Testing the harmonic approximation for a quadratic-plus-quartic potential on the line

(a) A particle on the line has H = −d²/dx² + V with V = 4x⁴ − x² (ħ²/2m = 1). E₀ is its lowest energy. Let C be the estimate of E₀ from the harmonic approximation at the minimum of V. Prove or refute the claim E₀ ≥ C.
(b) E₀ is its lowest energy among odd states. The rest is as in (a).

Bounds are rounded outwards (lower ones down, upper ones up), and in the proof C is rounded towards E₀. Gaps and percentages come from the rounded numbers as printed.

(a) The ground state has no node, so work among even states. By symmetry all formulas are written for x > 0.

V has its least value −1/16 at x = √2/4, where its second derivative in x is 4. So C = −1/16 + √2 < 1.352.

Let E₁ be the next level in this sector. The harmonic potential V₀ = 9x² has levels eₙ = 3(4n + 1). Since
  V − V₀ + 25/4 = 4x⁴ − 10x² + 25/4 = 4(x² − 5/4)² ≥ 0
min–max gives E₁ ≥ 15 − 25/4 = 35/4. If E₁ ≥ ρ, then (H − E₀)(H − ρ) ≥ 0, so a state of mean energy η < ρ and variance σ² gives Temple's bounds η − σ²/(ρ − η) ≤ E₀ ≤ η.

For ψ = φ = e^(−5x²/4), (H − 5/2)ψ = (4x⁴ − 29x²/4)φ. Averaging over the normalized φ², ⟨xⁿ⁺²⟩/⟨xⁿ⟩ = (n + 1)/5, so ⟨x²⟩ = 1/5, ⟨x⁴⟩ = 3/25, ⟨x⁶⟩ = 3/25 and ⟨x⁸⟩ = 21/125. Then
  (ψ, (H − 5/2)ψ) = ⟨4x⁴ − 29x²/4⟩ = 12/25 − 29/20 = −97/100
  ‖(H − 5/2)ψ‖² = ⟨16x⁸ − 58x⁶ + 841x⁴/16⟩ = 336/125 − 174/25 + 2523/400 = 4071/2000
so η = 5/2 − 97/100 = 153/100 and σ² = 4071/2000 − (97/100)² = 5473/5000. Thus E₀ ≥ 153/100 − (5473/5000)/(35/4 − 153/100) = 2488/1805 > 1.378. That exceeds C, so the claim is true here.

So 1.378 ≤ E₀ ≤ 1.530, a gap of 10% of the zero-point energy (1.51). Numerically (uncertified) E₀ ≈ 1.4460. On the same scale the lower bound misses it by 4.5%, and the upper by 5.6%. C ≈ 1.3517 lies below the numerical E₀ by 6.2% of that scale.

(b) Writing ψ = xf(|x|) makes f a radial function in 3 dimensions, with ∇²f = f″ + 2f′/x and weight x². Below, x stands for |x|.

V has its least value −1/16 at x = √2/4, where its second derivative in x is 4. So C = −1/16 + √2 < 1.3518.

For real W(x), integrating ‖f′ + Wf‖² by parts gives H = A†A + U, with A = d/dx + W and U = V + div W − W², where div W = W′ + 2W/x (it is enough to treat f that vanish near x = 0). As A†A ≥ 0, E₀ ≥ inf U, and a number lies under U if the difference can be written with no negative term. With W = ax, U = 4x⁴ − (a² + 1)x² + 3a, and inf U is largest near a = 2.14. For W = 2x,
  div W = 6 and W² = 4x²
  U = 4x⁴ − 5x² + 6
  U − 22/5 = 4x⁴ − 5x² + 8/5 = 4(x² − 5/8)² + 3/80 ≥ 0
so E₀ ≥ 22/5 = 4.4. That exceeds C, so the claim is true here.

Upper bound. The mean energy of any trial state is at least E₀. The state f = e^(−ax²/2) has ⟨xⁿ⁺²⟩/⟨xⁿ⟩ = (n + 3)/(2a), and kinetic energy 3a/2. So ⟨H⟩ = 3a/2 + 15/a² − 3/(2a), which has a minimum near a = 2.59, and a = 5/2 gives E₀ ≤ 15/4 + 12/5 − 3/5 = 111/20 = 5.55.

A more flexible state does better. Take f = (1 + 5x²/4)φ with φ = e^(−15x²/8), so that f′/φ = −75x³/16 − 5x/4. Averaging over the normalized φ², ⟨xⁿ⁺²⟩/⟨xⁿ⟩ = 2(n + 3)/15, so ⟨x²⟩ = 2/5, ⟨x⁴⟩ = 4/15, ⟨x⁶⟩ = 56/225 and ⟨x⁸⟩ = 112/375. Then
  norm = ⟨25x⁴/16 + 5x²/2 + 1⟩ = 5/12 + 1 + 1 = 29/12
  kinetic = ⟨5625x⁶/256 + 375x⁴/32 + 25x²/16⟩ = 175/32 + 25/8 + 5/8 = 295/32
  potential = ⟨25x⁸/4 + 135x⁶/16 + 3x⁴/2 − x²⟩ = 28/15 + 21/10 + 2/5 − 2/5 = 119/30
and E₀ ≤ (295/32 + 119/30)/(29/12) = 6329/1160 < 5.4561.

So 4.4000 ≤ E₀ ≤ 5.4561, a gap of 19% of the height above the bottom of the well (5.51). Numerically (uncertified) E₀ ≈ 5.44869. On the same scale the lower bound misses it by 19%, and the upper bounds 5.5500 and 5.4561 by 1.8% and 0.13%. C ≈ 1.35171 lies below the numerical E₀ by 74% of that scale.